Covering a molecule with small reduced density matrices: 8 electrons in 7 orbitals of formic anhydride with its C4–O5 bond stretched to 2.40 Å

Formic anhydride (C₂H₂O₃, SMILES O=COC=O, with its heavy atoms numbered from the left), with its C4–O5 bond stretched from 1.18 to 2.40 Å. It lies in the xy plane. Bond lengths in Å: O3–C4 1.36. We keep 8 electrons in 7 localized RHF/6-31G orbitals, and freeze the other 30. Filled in the mean field: 1 = σ(O3–C4), 2 = sp(C4), 3 = pz(O5), 4 = p(O5). Empty: 5 = pz(C4), 6 = p′(O5), 7 = σ*(O3–C4).

H = Σ h_pq E_pq + ½ Σ (pq|rs)(E_pq E_rs − δ_qr E_ps), where E_pq = a_p†a_q + b_p†b_q, and a and b annihilate up and down electrons. Our bounds are for this finite model, defined by these rounded integrals, with h_pq = h_qp, (pq|rs) = (qp|rs) = (rs|pq) and all others zero. Repulsion integrals under 4 were replaced by their mean field. All energies are in millihartree.
h11 = −3484, h22 = −3100, h33 = −3595, h44 = −3597, h55 = −2670, h66 = −3610, h77 = −2389, h12 = −129, h14 = −2, h16 = 45, h17 = 121, h24 = −1, h26 = −165, h27 = 52, h35 = 49, h47 = 25, h67 = −14
(11|11) = 845, (11|22) = 405, (11|33) = 177, (11|44) = 177, (11|55) = 492, (11|66) = 205, (11|77) = 697, (22|22) = 640, (22|33) = 285, (22|44) = 284, (22|55) = 519, (22|66) = 333, (22|77) = 475, (33|33) = 791, (33|44) = 713, (33|55) = 209, (33|66) = 695, (33|77) = 193, (44|44) = 793, (44|55) = 208, (44|66) = 696, (44|77) = 194, (55|55) = 580, (55|66) = 244, (55|77) = 531, (66|66) = 755, (66|77) = 228, (77|77) = 664
(12|12) = 14, (15|15) = 18, (17|17) = 174, (25|25) = 70, (26|26) = 53, (27|27) = 44, (34|34) = 39, (36|36) = 38, (46|46) = 38, (56|56) = 5, (57|57) = 35, (67|67) = 5
(11|12) = 11, (11|14) = 4, (11|16) = 21, (11|17) = 116, (11|26) = −63, (11|27) = −61, (11|35) = 11, (11|47) = 7, (11|67) = 16, (22|12) = 12, (22|17) = −91, (22|26) = −89, (22|27) = 14, (22|35) = 10, (22|47) = 4, (22|67) = −5, (33|12) = −4, (33|16) = −18, (33|17) = −19, (33|26) = 99, (33|27) = 9, (33|35) = −31, (33|47) = −15, (33|67) = −5, (44|12) = −4, (44|16) = −18, (44|17) = −19, (44|26) = 100, (44|27) = 10, (44|35) = −27, (44|47) = −17, (44|67) = −5, (55|12) = 13, (55|16) = 7, (55|17) = −67, (55|26) = −84, (55|27) = −8, (55|35) = 13, (55|47) = 5, (66|16) = −19, (66|17) = −27, (66|26) = 100, (66|27) = 10, (66|35) = −24, (66|47) = −14, (66|67) = −6, (77|12) = 10, (77|16) = 16, (77|17) = 26, (77|26) = −78, (77|27) = −33, (77|35) = 12, (77|47) = 7, (77|67) = 6
(12|17) = −17, (12|26) = −5, (12|27) = −20, (12|67) = 6, (15|25) = 15, (15|57) = −16, (16|17) = 8, (16|26) = −5, (17|26) = 20, (17|27) = −13, (17|67) = 9, (23|25) = 5, (23|36) = 9, (24|46) = 9, (25|56) = −18, (25|57) = −21, (26|35) = −8, (26|47) = −4, (27|67) = −12, (56|57) = 4

We want to raise a lower bound on the energy E of the lowest singlet by treating small clusters of orbitals exactly. Which clusters should they be, and how much does it matter that they agree where they overlap? The variational 2-RDM (two-electron reduced density matrix) lower bound, or bootstrap, is a semidefinite program. Its unknowns are the one- and two-body moments (expectation values), and it minimizes ⟨H⟩ under conditions that the true state meets. The moments that it finds, the minimizer, need not be those of any state. They can be taken real, and averaged over spin rotations and the changes of orbitals' signs that leave H unchanged. We start with the sum rules ⟨N⟩ = 8, ⟨E_pq N⟩ = 8⟨E_pq⟩ and ⟨S²⟩ = 0, and with ⟨O†O⟩ ≥ 0 for every O that removes two electrons (the P condition), adds two (Q) or moves one (G). At each step we try several further conditions, and keep the cheapest that gains at least two thirds as much as the best.

For orbital 1, say, α1 = a1†a1, β1 = b1†b1, α1′ = 1 − α1, n1 = E11, m1 = 2 − n1, q1 = n1 − 1, S1 is its spin, and z1, s1 and d1 project on zero, single and double occupation. A configuration lists the number of electrons in each orbital. The upper bound comes from a trial state, here the lowest singlet eigenvector, at −16500.563. Its main configurations, with their weights rounded down, are 2112110 64.3%, 2212100 19.1%, 2222000 11.1%, 1212110 1.5%, 2122010 0.91%, 2012120 0.72%. Numbers are computed in floating point unless they are called proved. Proved bounds are rounded outwards. Unproved energies and gains can be off by 1 in their last digit, as we round them so that they add up. Working uses the printed numbers, an expectation value given without working uses the unrounded moments, and a 0 may be a small number rounded.

Step 1. P, Q and G give −16517.313, which leaves a gap of 16.750. We show a few of the moments, rounded, in units of 10⁻³. We mostly pick ones that differ a lot from the trial state's, or that a test below depends on.
moment | meaning | trial state | minimizer
m2 | holes in sp(C4) | 677 | 536
s3 | pz(O5) singly occupied | 865 | 639
s5 | pz(C4) singly occupied | 865 | 652
z2 | sp(C4) empty | 10 | 40
m2n6 | holes in sp(C4) times electrons in p′(O5) | 692 | 705
E62² | a pair from sp(C4) to p′(O5) | −93 | −237
E63² | a pair from pz(O5) to p′(O5) | −49 | −205
Against the trial state, the minimizer changes the terms of H that move no electrons by −19.92. Among the others, it saves most on moving a pair from sp(C4) to p′(O5) (−7.65), then a pair from pz(O5) to p′(O5) (−5.94), then a pair from σ(O3–C4) to σ*(O3–C4) (−5.91).

Erdahl's T1 condition is ⟨O†O + OO†⟩ ≥ 0 for any sum O of products of three annihilators. The three-body terms cancel. T2 is like T1, but for products of a creator followed by two annihilators. The negative eigenvalues of the whole T1 matrix, over spin orbitals, add up to −666 in those units, with most weight on products of the orbitals 266 (12%), 255 (10%), 157 (9%) and 256 (8%). Those of T2 add up to −3749, led by 3†26 (6%), 3†25 (6%), 6†35 (6%) and 6†25 (3%).

To find the numbered tests, we scan thousands of simple inequalities at the minimizer, and pick a few that it breaks, favouring short ones with a large estimated gain.

(1) X = n6 − m2, the electrons in sp(C4) and p′(O5) less 2, takes integer values, so X² ≥ X.
⟨X⟩ = ⟨n6 − m2⟩ = 657 − 536 = 121
⟨X²⟩ = ⟨m2 + n6 + 2 z2 + 2 d6 − 2 m2n6⟩ = 536 + 657 + 2(40) + 2(93) − 2(705) = 49
⟨½X(X − 1)⟩ = ½(49) − ½(121) = −36, which is impossible. The trial state gives 14.

(2) The spin of pz(C4) can couple to sp(C4) only while that holds one electron, and S2·S5 is −¾ in a singlet and ¼ in a triplet. So S2·S5 ≤ ¼ s2.
⟨¼ s2 − S2·S5⟩ = ¼(456) − 124 = −10, which is impossible. The trial state gives 3.8.

We can ask that a few orbitals have a positive reduced density matrix, with only the electron numbers and spins that the other orbitals can complete. Its higher moments are new unknowns, shared with any other condition on those orbitals.
A condition's cost is its number of Lagrange multipliers: one for an equation or inequality, and r(r + 1)/2 for each spin block with r rows, which makes 3724 for P, Q and G. Its least eigenvalue is that of its matrix at the current minimizer, in the moments' units, with a row for each distinct product of operators. Its gain is the rise in the bound when we add it and solve again. A density matrix has a row for each allowed state. Higher moments are chosen to make the least eigenvalue as large as possible, even where kept conditions share them.
We rank the small sets of orbitals by an estimate of their gain, and try the leading ones and a few others. Once we have kept two sets of four orbitals, we rank only sets of three, and try a set of four only if a test points to it or it was a runner-up in the last step.
condition | cost | least eigenvalue | gain
density matrix of {2,5} | 15 | −5.0 | 0.581
density matrix of {2,6} | 15 | −4.5 | 0.635
density matrix of {1,2,7} | 105 | −0.53 | 2.398
density matrix of {1,5,7} | 105 | −0.45 | 1.639
density matrix of {2,3,6} | 105 | −6.7 | 2.817
density matrix of {2,5,6} | 105 | −3.1 | 5.545
density matrix of {1,2,5,6} | 902 | −0.98 | 8.875
density matrix of {2,3,5,6} | 902 | −2.3 | 7.661
We keep the density matrix of {1,2,5,6}, and the gap falls to 7.875.

T2′ extends T2 by letting each of its two squares add its own single annihilators, on any of the same orbitals, to O. Braces limit O to some orbitals. Doublet or quartet limits O to that spin. An independent density matrix keeps its higher moments to itself, which matters only if it has two or more orbitals in common with another. Three-positivity is ⟨O†O⟩ ≥ 0 for every O with terms of degree one and three, with the three-body moments as new unknowns.
How much of that density matrix was needed? Each of these follows from it, and is tried in its place.
condition | cost | least eigenvalue | gain | part of its gain
T1 on {1,2,5,6} | 220 | −30 | 2.486 | 28%
quartet T2 on {1,2,5,6} | 300 | −12 | 0.833 | 9%
density matrices of {1,2,5}, {1,2,6}, {1,5,6} and {2,5,6} | 420 | −3.1 | 6.671 | 75%
independent density matrices of {1,2,5}, {1,2,6}, {1,5,6} and {2,5,6} | 420 | – | 6.562 | 74%
T2′ on {1,2,5,6} | 2928 | −45 | 5.940 | 67%
T1 on {1,2,5,6} plus T2′ on {1,2,5,6} | 3148 | – | 6.255 | 70%
three-positivity on {1,2,5,6} | 5732 | −29 | 8.555 | 96%

Step 2. The unit is now 10⁻⁴.
moment | meaning | trial state | minimizer
d7 | σ*(O3–C4) doubly occupied | 57 | 96
s3 | pz(O5) singly occupied | 8650 | 7870
s5 | pz(C4) singly occupied | 8650 | 7901
m1n7 | holes in σ(O3–C4) times electrons in σ*(O3–C4) | 250 | 353
E71² | a pair from σ(O3–C4) to σ*(O3–C4) | −1474 | −1666

(3) W = S1·S7 − 3 S2·S7 vanishes unless σ*(O3–C4) has an unpaired electron. If only orbital 1 has one too, W ≥ −¾, and if only 2 has, W ≥ −¾. If both have, W is −½ in the quartet and ½ ± ½√13 in the doublets. So, rounding down, W ≥ −(11/8) s7.
⟨(11/8) s7 + S1·S7 − 3 S2·S7⟩ = (11/8)(19) + (−8) − 3(28) ≈ −66, which is impossible. The trial state gives 22.2.

(4) This tests the amplitude for moving an electron from σ(O3–C4) to σ*(O3–C4) with the T1 operators u = a1b5a7, v = b1a5a7 and w = a1b1a5, writing (u,v) for ⟨u†v + vu†⟩.
(u,u) = ⟨α1β5α7 + α1′β5′α7′⟩ = ⟨α1′ − α1′β5 − α1′α7 + β5α7⟩ = 168 − 106 − 91 + 31 = 2
(v,v) = ⟨β1α5α7 + β1′α5′α7′⟩ = ⟨β1′ − β1′α5 − β1′α7 + α5α7⟩ = 168 − 106 − 86 + 30 = 6
(w,w) = ⟨α1β1α5 + α1′β1′α5′⟩ = ⟨α5 + α1′β1′ − α1′α5 − β1′α5⟩ = 4002 + 84 − 82 − 106 = 3898
(u,v) = ⟨−a1†b5†b1a5⟩ = 24
(u,w) = ⟨a7†b5†b1a5⟩ = 176
(v,w) = ⟨−a7†a1β1′ + a7†a1α5⟩ = −36 + (−152) = −188
For O = 12u − 11v − w, (O,O) = 144(2) + 121(6) + 3898 − 264(24) − 24(176) + 22(−188) = −9784, which is impossible. The trial state gives 3363.

condition | cost | least eigenvalue | gain if independent | gain
density matrix of {1,2,7} | 105 | −3.5 | 0.912 | 0.960
density matrix of {1,5,7} | 105 | −3.0 | 1.200 | 1.434
density matrix of {2,3,4} | 105 | 0.01 | – | 0.000
density matrix of {2,3,7} | 105 | −3.3 | – | 0.224
density matrix of {2,5,7} | 105 | −3.3 | 0.394 | 0.408
density matrix of {1,2,3,7} | 902 | −1.1 | 1.564 | 1.617
density matrix of {1,2,5,7} | 902 | −1.3 | 3.152 | 3.595
density matrix of {2,3,5,6} | 902 | −15 | 1.098 | 1.468
We keep the density matrix of {1,2,5,7}, and the gap falls to 4.280.

Step 3.
moment | meaning | trial state | minimizer
m4 | holes in p(O5) | 116 | 464
s3 | pz(O5) singly occupied | 8650 | 8146
m4n7 | holes in p(O5) times electrons in σ*(O3–C4) | 3 | 126
S4·S7 | spin correlation of p(O5) and σ*(O3–C4) | −1 | −28
E53 | an electron from pz(O5) to pz(C4) | 2901 | 3148

The negative eigenvalues of T1 add up to −4078, led by 266 (9%), 335 (9%), 355 (7%) and 226 (6%). Those of T2 add up to −19312, led by 6†35 (7%), 3†26 (7%), 2†35 (5%) and 3†56 (4%).

(5) X = α1′ + α4′ − α7 takes integer values, so X(X − 1) ≥ 0.
⟨½X(X − 1)⟩ = ⟨α7 + α1′α4′ − α1′α7 − α4′α7⟩ = 82 + 12 − 73 − 41 = −20, which is impossible. The trial state gives 5.

condition | cost | least eigenvalue | gain if independent | gain
density matrix of {1,4,7} | 105 | −1.3 | 0.211 | 0.217
density matrix of {2,3,5} | 105 | −12 | 0.229 | 0.295
density matrix of {2,3,6} | 105 | −12 | 0.048 | 0.049
density matrix of {3,4,6} | 105 | −2.4 | – | 0.171
density matrix of {3,5,6} | 105 | −26 | 0.250 | 0.279
We keep the density matrix of {2,3,5}, and the gap falls to 3.985.

Step 4.
moment | meaning | trial state | minimizer
m4 | holes in p(O5) | 116 | 417
q3 | excess electrons in pz(O5) | 1235 | 1620
s3 | pz(O5) singly occupied | 8650 | 8236
E64² | a pair from p(O5) to p′(O5) | −599 | −1255
E71² | a pair from σ(O3–C4) to σ*(O3–C4) | −1474 | −1547
Against the trial state, the minimizer changes the terms of H that move no electrons by +0.70. Among the others, it saves most on moving a pair from p(O5) to p′(O5) (−2.49), then a pair from σ(O3–C4) to σ*(O3–C4) (−1.27), then two electrons from sp(C4) and pz(O5) to pz(C4) and p′(O5) (−1.22).

condition | cost | least eigenvalue | gain if independent | gain
density matrix of {1,3,7} | 105 | −1.0 | 0.183 | 0.191
density matrix of {1,4,7} | 105 | −1.7 | 0.236 | 0.240
density matrix of {2,3,6} | 105 | −12 | 0.063 | 0.112
density matrix of {3,5,6} | 105 | −14 | 0.168 | 0.248
density matrix of {4,6,7} | 105 | −0.82 | – | 0.008
The last addition has raised the gain of the density matrix of {2,3,6} from 0.049 to 0.112. We keep the density matrix of {3,5,6}, and the gap falls to 3.737.

Step 5.
moment | meaning | trial state | minimizer
m4 | holes in p(O5) | 116 | 390
q3 | excess electrons in pz(O5) | 1235 | 1589
s3 | pz(O5) singly occupied | 8650 | 8272
E64² | a pair from p(O5) to p′(O5) | −599 | −1275
E71² | a pair from σ(O3–C4) to σ*(O3–C4) | −1474 | −1545

The negative eigenvalues of T1 add up to −2629, led by 355 (9%), 335 (9%), 266 (7%) and 566 (6%). Those of T2 add up to −13657, led by 3†26 (6%), 6†35 (5%), 6†25 (4%) and 5†26 (4%).

condition | cost | least eigenvalue | gain if independent | gain
density matrix of {1,3,7} | 105 | −0.96 | 0.177 | 0.184
density matrix of {1,4,7} | 105 | −1.8 | 0.212 | 0.217
density matrix of {2,4,7} | 105 | −0.51 | 0.004 | 0.006
density matrix of {2,6,7} | 105 | −0.88 | 0.032 | 0.049
density matrix of {4,6,7} | 105 | −1.5 | – | 0.015
We keep the density matrix of {1,4,7}, and the gap falls to 3.520.

These five additions cost 2119. Leaving out each addition in turn would lose 5.435, 3.664, 0.272, 0.225 and 0.217. For comparison, P, Q and G would leave 6.127 with the density matrices of all triples at a cost of 3675, or 4.748 with all of T1 at a cost of 6958, or 2.032 with all of T2′ at a cost of 74781.

For the conditions that we kept, the Lagrange multipliers write H as a constant plus terms with nonnegative expectation values (a sum-of-squares certificate, too long to print). Rounding them and the trial state, checking in exact arithmetic and rounding the result outwards proves −16504.084 ≤ E ≤ −16500.562.
Evaluating the certificate in the trial state shows where the remaining gap is, rounded so as to add up: 0.280 in P, 0.643 in Q, 1.756 in G, 0.295 in the density matrix of {1,2,5,6}, 0.200 in the density matrix of {1,2,5,7}, 0.158 in the density matrix of {2,3,5}, 0.030 in the density matrix of {3,5,6} and 0.158 in the density matrix of {1,4,7}.